Error bounds on the electric field gradient at S in sulfur trioxide

Sulfur trioxide, SO₃, is trigonal planar, in the yz plane with one bond along z. It has S–O = 1.45 Å. Ĥ is the Coulomb Hamiltonian of 10 electrons (30 more are frozen) in 9 orbitals: 5e′⁴ 1e″⁴ 1a₂′² of Hartree–Fock (RHF) in cc-pVDZ, and the span of their 4 most occupied MP2 natural virtuals. Its rounded integrals define a finite-basis problem, not the continuum one. Energies are in mEh, with totals counted from E(RHF) = −621.988 Eh. The Fock levels are 5e′ −604 (100% on O), 1e″ −557 (100% on O), 1a₂′ −530 (100% on O), 3a₂″ 163 (51% on O), 6a₁′ 333 (60% on O) and 6e′ 603. Percentages are uncertified weights of orbitals on sets of like atoms and, below, of vectors in excitations i → a of the RHF determinant (only the largest are listed).

ψ is the lowest of 1374 ¹A₁ states (in C₂v), and A is the electric field gradient at S, Σq(3x² − r²)/r⁵ over all other charges q, about that nucleus (in a.u.). Operators are projected on these states. Enclose ⟨A⟩ in ψ from the means E, a and standard deviations σ, Δ of Ĥ, A in trial states φ: the normalized Møller–Plesset wavefunctions through a given order. A sharp floor under the second level may be used. Bounds are rounded outwards. Widths are taken from the printed bounds; other table entries, intermediate steps and diagnostics use unrounded values.

As an exception, ratios quoted in the text come from the printed numbers. Bounds on sin θ and the margin after ± are rounded up, and the worst-case cos θ down.

The one-electron matrix of A has the rounded eigenvalues −2.055, −0.006, 0.022 (×2), 0.041, 0.064 (×2), 0.684 (×2), and the nuclei and frozen electrons add 0.733. Filling the unrounded ones from either end with 5 pairs gives A₋ = −3.22 ≤ A ≤ A₊ = 3.81. Shell by shell, RHF gives 0.7333 (nuclei and frozen electrons) + 4×0.1270 (5e′) + 4×0.0224 (1e″) + 2×0.0408 (1a₂′) ≈ 1.413. The determinant's Δ² = 4×0.188² (5e′ → 6e′) ≈ 0.38², and its σ² = 408² is 20% 1e″ 1a₂′ → 3a₂″ 6e′, 20% 5e′ 1e″ → 3a₂″ 6e′ and 12% 1e″² → 3a₂″². The second ¹A₁ level (74% 1e″ → 3a₂″), rounded down, is β = 333. A verified Cholesky factorization of Ĥ − β plus a rank-one term proves that only ψ lies below it (this step needs the whole matrix, and is not timed below).

Write ψ = φ cos θ + χ sin θ, with χ ⊥ φ. Any admixture of levels above β adds to the spread of φ's energy, so (Temple, Eckart) tan θ ≤ σ/(β − E), which for order 1 is 140.3/(333 + 88.3): at worst, sin θ = 0.3160 and cos θ = 0.9487. If B ⪰ 0 has mean b in φ, Cauchy–Schwarz gives ⟨B⟩ ≥ ⟨ψ|B|φ⟩²/b ≥ (b cos θ − Δ sin θ)²/b for a positive bracket (Weinhold). Here a = 1.341 and Δ = 0.6128. For B = A + 3.22 the bracket is 4.561×0.9487 − 0.6128×0.3160 = 4.133, so ⟨A⟩ ≥ −3.22 + 4.133²/4.561 ≈ 0.52. For B = 3.81 − A the bracket is 2.469×0.9487 − 0.6128×0.3160 = 2.149, so ⟨A⟩ ≤ 3.81 − 2.149²/2.469 ≈ 1.94. Without Δ, the bound a ± (A₊ − A₋) sin θ = 1.341 ± 2.23 is 3.1 times as wide.

The same steps for each trial state, with the milliseconds taken to find it, give:
φ | dimension | ms | E | σ | a | Δ | sin θ ≤ | lower | upper
RHF | 1 | <0.1 | 0.0 | 408 | 1.413 | 0.375 | 0.775 | −1.72 | 3.19
order 1 | 67 | 2 | −88.3 | 140 | 1.341 | 0.613 | 0.316 | 0.52 | 1.94
order 2 | 720 | 4 | −95.4 | 34.4 | 1.317 | 0.626 | 0.0801 | 1.18 | 1.44
order 3 | 1328 | 6 | −95.9 | 11.2 | 1.307 | 0.639 | 0.0263 | 1.270 | 1.342
order 4 | 1374 | 8 | −96.0 | 3.97 | 1.304 | 0.643 | 0.00925 | 1.291 | 1.317
order 6 | 1374 | 12 | −96.0 | 0.522 | 1.3031 | 0.645 | 0.00122 | 1.3015 | 1.3047
order 8 | 1374 | 16 | −96.0 | 0.0775 | 1.30303 | 0.645 | 0.000181 | 1.30280 | 1.30327

The RHF value, 1.412558, is first excluded by order 3, and order 8 proves that correlation in this space lowers ⟨A⟩ by 0.10928 to 0.10976 a.u. ⟨A⟩ is positive, as order 1 is the first to prove. The width at order 8 is 0.43% of 0.110, the distance from RHF's 1.413 to the uncertified true 1.303.

Diagonalization (uncertified) gives E₀ = −95.96 and ⟨A⟩ = 1.303023, and locates the slack. For some of the trial states, the table compares the bound on sin θ that an exact E₀ would allow with the true value, and then shows what the error χ is made of and how much it changes ⟨A⟩:
φ | E − E₀ | Eckart's √((E − E₀)/(β − E₀)) | true sin θ | χ | unsigned cosine of χ and (A − a)φ | linear term, sin 2θ ⟨χ, Aφ⟩ | ⟨A⟩ − a
order 1 | 7.7 | 0.14 | 0.063 | 31% triples | 0.41 | −0.032 | −0.038
order 2 | 0.55 | 0.036 | 0.019 | 30% doubles | 0.57 | −0.013 | −0.014
order 3 | 0.060 | 0.012 | 0.0061 | 27% doubles | 0.48 | −0.0037 | −0.0038
order 4 | 0.0075 | 0.0042 | 0.0021 | 29% doubles | 0.35 | −0.00096 | −0.00096
order 6 | 0.00014 | 0.00058 | 0.00031 | 40% doubles | 0.21 | −8.2×10⁻⁵ | −8.2×10⁻⁵

At order 2, the bound on sin θ is 4.2 times the truth: it allows for an error only 429 above E₀, while the root-mean-square excitation is 1850.

With order 8's sin θ ≤ 0.000181, other observables are bounded too:
observable | range | RHF | a | Δ | lower | upper
electron repulsion, Σ1/r_ij over pairs of the 10 active electrons (in Eh) | [15.33, 19.72] | 16.0308 | 15.85997 | 0.404 | 15.85982 | 15.86012
quadrupole moment Θ_xx, ½Σq(3x² − r²) over all charges q, about the centre of nuclear charge (in ea₀²) | [−7.8, 6.1] | 5.7904 | 5.56811 | 1.01 | 5.56774 | 5.56848

Varying S–O, with new orbitals, order 8 gives:
S–O | β − E | σ | sin θ ≤ | range | a | Δ | lower | upper
1.30 Å | 593 | 0.0233 | 3.93×10⁻⁵ | [−3.27, 3.98] | 1.638871 | 0.587 | 1.638824 | 1.638917
1.45 Å | 429 | 0.0775 | 0.000181 | [−3.22, 3.81] | 1.30303 | 0.645 | 1.30280 | 1.30327
1.70 Å | 237 | 1.10 | 0.00466 | [−2.96, 4.44] | 1.701 | 0.927 | 1.692 | 1.710
2.00 Å | 179 | 3.74 | 0.0209 | [−2.53, 7.31] | 4.29 | 1.50 | 4.22 | 4.36
2.30 Å | 236 | 2.73 | 0.0116 | [−2.5, 11] | 6.82 | 2.15 | 6.76 | 6.87

So ⟨A⟩ is lower at 1.45 Å than at any other value shown.